Shifting the density of three strictly correlated atoms on 6 sites of a simple cubic lattice

A finite lattice model has three atoms, at most one per site. The sites are A (0,0,0), B (0,1,0), C (1,1,0), D (5,0,0), E (5,1,0), F (5,1,1). The soft-core pair energy 100/(1 + r⁶/8) is rounded to w = 89, 50, 0, 0, 0, 0, 0 at squared distances r² = 1, 2, 16, 17, 25, 26, 27. For 0 ≤ x ≤ 0.9 the mean occupations are ρ = A 0.2, B 0.1 + x, C 0.2, D 1 − x, E 0.8, F 0.7. A plan is a mixture of configurations (lists of occupied sites) with these means, and V(x) is the least mean repulsion of any plan.

The pair energies are
   B  C D  E  F
A 89 50 0  0  0
B    89 0  0  0
C       0  0  0
D         89 50
E            89

Lower bounds. For a potential u on the sites, let c be the least of repulsion minus summed u over the 20 configurations. Averaging over a plan gives V(x) ≥ c + Σ u_i ρ_i(x), a line of slope u_B − u_D. Each u below is optimal at the stated x, and a configuration that attains c is in brackets.
1. At x = 0, u = (0, 0, 0, 139, 178, 139) has c = 89 − 317 = −228 (ADE) and Σuρ = 378.7 − 139x, so V ≥ 150.7 − 139x.
2. At x = 0.9, u = (39, 78, 39, 0, 39, 39) has c = 89 − 156 = −67 (ABE) and Σuρ = 81.9 + 78x, so V ≥ 14.9 + 78x.
3. Lines 1 and 2 cross at x ≈ 0.63, where u = (0, 0, 0, 39, 78, 39) has c = 50 − 78 = −28 (ACE) and Σuρ = 128.7 − 39x, so V ≥ 100.7 − 39x.
4. Lines 2 and 3 cross at x ≈ 0.73, where u = (0, 39, 0, 0, 39, 0) has c = 89 − 78 = 11 (ABE) and Σuρ = 35.1 + 39x, so V ≥ 46.1 + 39x.

Upper bounds. At both ends, and wherever the highest line changes, a plan attains it:
x = 0: 0.5 DEF + 0.2 ADE + 0.1 BDF + 0.1 CDE + 0.1 CDF costs 0.5·228 + 0.2·89 + 0.1·50 + 0.1·89 + 0.1·50 = 150.7.
Lines 1 and 3, x = 50/100 = 0.5: 0.5 BEF + 0.2 ADE + 0.1 BDF + 0.1 CDE + 0.1 CDF costs 0.5·89 + 0.2·89 + 0.1·50 + 0.1·89 + 0.1·50 = 81.2.
Lines 3 and 4, x = 54.6/78 = 0.7: 0.5 BEF + 0.2 ACE + 0.2 BDF + 0.1 BDE costs 0.5·89 + 0.2·50 + 0.2·50 + 0.1·89 = 73.4.
Lines 4 and 2, x = 31.2/39 = 0.8: 0.5 BEF + 0.2 BDF + 0.1 ABE + 0.1 ACE + 0.1 BCE costs 0.5·89 + 0.2·50 + 0.1·89 + 0.1·50 + 0.1·89 = 77.3.
x = 0.9: 0.5 BEF + 0.2 BCE + 0.1 ABE + 0.1 ABF + 0.1 BDF costs 0.5·89 + 0.2·89 + 0.1·89 + 0.1·89 + 0.1·50 = 85.1.
Mixing neighbouring plans attains it in between, so V is exact throughout. Its greatest sag below its end-to-end chord is 33.06, and relative to that the largest gap was 38% with 2 lines and 7.9% with 3.

At a kink two potentials are optimal, so their difference stops a combination of counts n from fluctuating:
x | slope | in every optimal plan
0.5 | −139 → −39 | n(ABC) = 1
0.7 | −39 → 39 | 2n(B) + n(AC) = 2
0.8 | 39 → 78 | n(DE) = 1
For any bias b between −139 and −39, V(x) − bx is least at x = 0.5.